Closed walks for free fermions on an infinite decorated chain of three sites per cell

Each site has one fermion mode, and the number of particles is free. H is the sum of h over all shifts of the site numbers by multiples of 3. Enclose the ground-state energy per cell, e₀, for
  (a) h = (−c₁†c₂ − c₁†c₃ − c₁†c₄ − 2c₂†c₃ − c₂†c₄ + h.c.)
  (b) h = (c₁†c₂ − c₁†c₃ + c₁†c₄ − 2c₂†c₃ − 2c₂†c₄ + h.c.) + c₁†c₁ + c₂†c₂ − c₃†c₃
  (c) h = (−2c₁†c₂ − 2c₁†c₃ − c₁†c₄ − c₂†c₃ − 2c₂†c₄ + h.c.)

Bounds, including intermediate ones, are rounded outwards (lower ones down, upper ones up). Percentages come from the rounded numbers as printed.

(a) Let T be the one-particle matrix, with traces per cell. Filling its negative levels gives e₀ = (tr T − S)/2, with S = tr |T|. S is bounded through the traces of powers of T, which are sums over closed walks. Here tr T = 0. Applied to each site's unit vector, T, T² and T³ give the nonzero amplitudes (with × marking repeats)
  site 1: {−1 ×5}, {1 ×8, 2, 3 ×2, 5}, {−12, −11 ×3, −10, −8, −4, −3 ×3, −2 ×3, −1 ×5}
  site 2: {−2, −1 ×2}, {1 ×7, 3, 6}, {−15, −12, −10, −6, −4 ×3, −3 ×2, −2, −1 ×5}
  site 3: {−2, −1}, {1 ×3, 2, 3, 5}, {−15, −11, −4, −3 ×7, −1 ×2}
Their squared norms add up to tr T² = 5 + 6 + 5 = 16, tr T⁴ = 55 + 52 + 41 = 148 and tr T⁶ = 731 + 580 + 427 = 1738. By Hölder's inequality, √((tr T²)³/tr T⁴) ≤ S ≤ √(n tr T²) for n sites. That is √(16³/148) ≤ S ≤ √(3·16), or 5.2607 ≤ S ≤ 6.9283.

By the rows' sums of absolute values, every level has a size x between 0 and 5. Sum over the levels a polynomial that is nonnegative there, and whose only odd power is x:
  (x − 2)²(5 − x)(x + 9) = −x⁴ + 57x² − 196x + 180, so S ≤ (−148 + 57·16 + 180·3)/196 = 326/49 ≤ 6.6531
  (x² − 5x + 5)²(x² + 10x + 30) = x⁶ − 35x⁴ + 575x² − 1250x + 750, so S ≤ (1738 − 35·148 + 575·16 + 750·3)/1250 = 6.4064
  x(x − 3)²(5 − x)(11x² + 121x + 384) = −11x⁶ + 518x⁴ − 9531x² + 17280x, so S ≥ (11·1738 − 518·148 + 9531·16)/17280 = 1055/192 ≥ 5.4947
Finally, e₀ = −S/2.

Hence −3.2032 ≤ e₀ ≤ −2.7473, a gap of 17% of the upper bound's depth below the spectrum's mean (at 0). A grid of wavevectors gives −3.021 (uncertified).

(b) Here tr T = 1. Applied to each site's unit vector, T, T² and T³ give the nonzero amplitudes
  site 1: {−2, −1, 1 ×4}, {−3, −2 ×2, −1, 1 ×3, 2, 3, 9}, {−27, −11, −2, −1 ×5, 1 ×4, 3 ×2, 8 ×2, 15, 19}
  site 2: {−2 ×2, 1 ×2}, {−3, −2 ×3, −1, 1, 2 ×2, 10}, {−27, −21, −5 ×2, −2 ×3, −1, 1 ×2, 2, 3, 5, 15, 20}
  site 3: {−2, −1 ×2}, {−2, −1 ×2, 2, 3, 6}, {−21, −11, −3 ×2, −2, −1 ×2, 2, 3 ×3, 5}
So tr T² = 9 + 10 + 6 = 25, tr T⁴ = 115 + 131 + 55 = 301 and tr T⁶ = 1595 + 1898 + 642 = 4135. By Hölder's inequality, √(25³/301) ≤ S ≤ √(3·25), or 7.2048 ≤ S ≤ 8.6603.

Now x ≤ 7:
  (x − 3)²(7 − x)(x + 13) = −x⁴ + 118x² − 600x + 819, so S ≤ (−301 + 118·25 + 819·3)/600 = 8.51
  (x² − 6x + 8)²(x² + 12x + 44) = x⁶ − 48x⁴ + 1200x² − 3456x + 2816, so S ≤ (4135 − 48·301 + 1200·25 + 2816·3)/3456 ≤ 8.1410
Finally, e₀ = (1 − S)/2.

Hence −3.5705 ≤ e₀ ≤ −3.1024, a gap of 13% of the upper bound's depth below the spectrum's mean (at 1/2). A grid of wavevectors gives −3.481.

(c) Here tr T = 0. Applied to each site's unit vector, T, T² and T³ give the nonzero amplitudes
  site 1: {−2 ×3, −1 ×2}, {1 ×2, 2 ×5, 4 ×4, 14}, {−40, −38, −32, −31 ×2, −24, −12, −10 ×3, −8 ×2, −4, −2 ×3, −1 ×2}
  site 2: {−2 ×2, −1}, {2 ×3, 4 ×5, 9}, {−40, −38, −17, −16, −12 ×3, −10, −8 ×2, −4 ×3, −2 ×2}
  site 3: {−2, −1}, {2 ×2, 4 ×3, 5}, {−32, −17, −10 ×2, −8 ×5, −4 ×2, −2}
So tr T² = 14 + 9 + 5 = 28, tr T⁴ = 282 + 173 + 81 = 536 and tr T⁶ = 7168 + 4305 + 1869 = 13342. By Hölder's inequality, √(28³/536) ≤ S ≤ √(3·28), or 6.3996 ≤ S ≤ 9.1652.

Now x ≤ 8:
  (x − 3)²(8 − x)(x + 14) = −x⁴ + 139x² − 726x + 1008, so S ≤ (−536 + 139·28 + 1008·3)/726 = 290/33 ≤ 8.7879
  (x² − 7x + 10)²(x² + 14x + 59) = x⁶ − 68x⁴ + 2211x² − 6860x + 5900, so S ≤ (13342 − 68·536 + 2211·28 + 5900·3)/6860 ≤ 8.2365
  x(x − 4)²(8 − x)(x² + 16x + 72) = −x⁶ + 104x⁴ − 3712x² + 9216x, so S ≥ (13342 − 104·536 + 3712·28)/9216 ≥ 6.6768
Finally, e₀ = −S/2.

Hence −4.1183 ≤ e₀ ≤ −3.3384, a gap of 23% of the upper bound's depth below the spectrum's mean (at 0). A grid of wavevectors gives −3.848.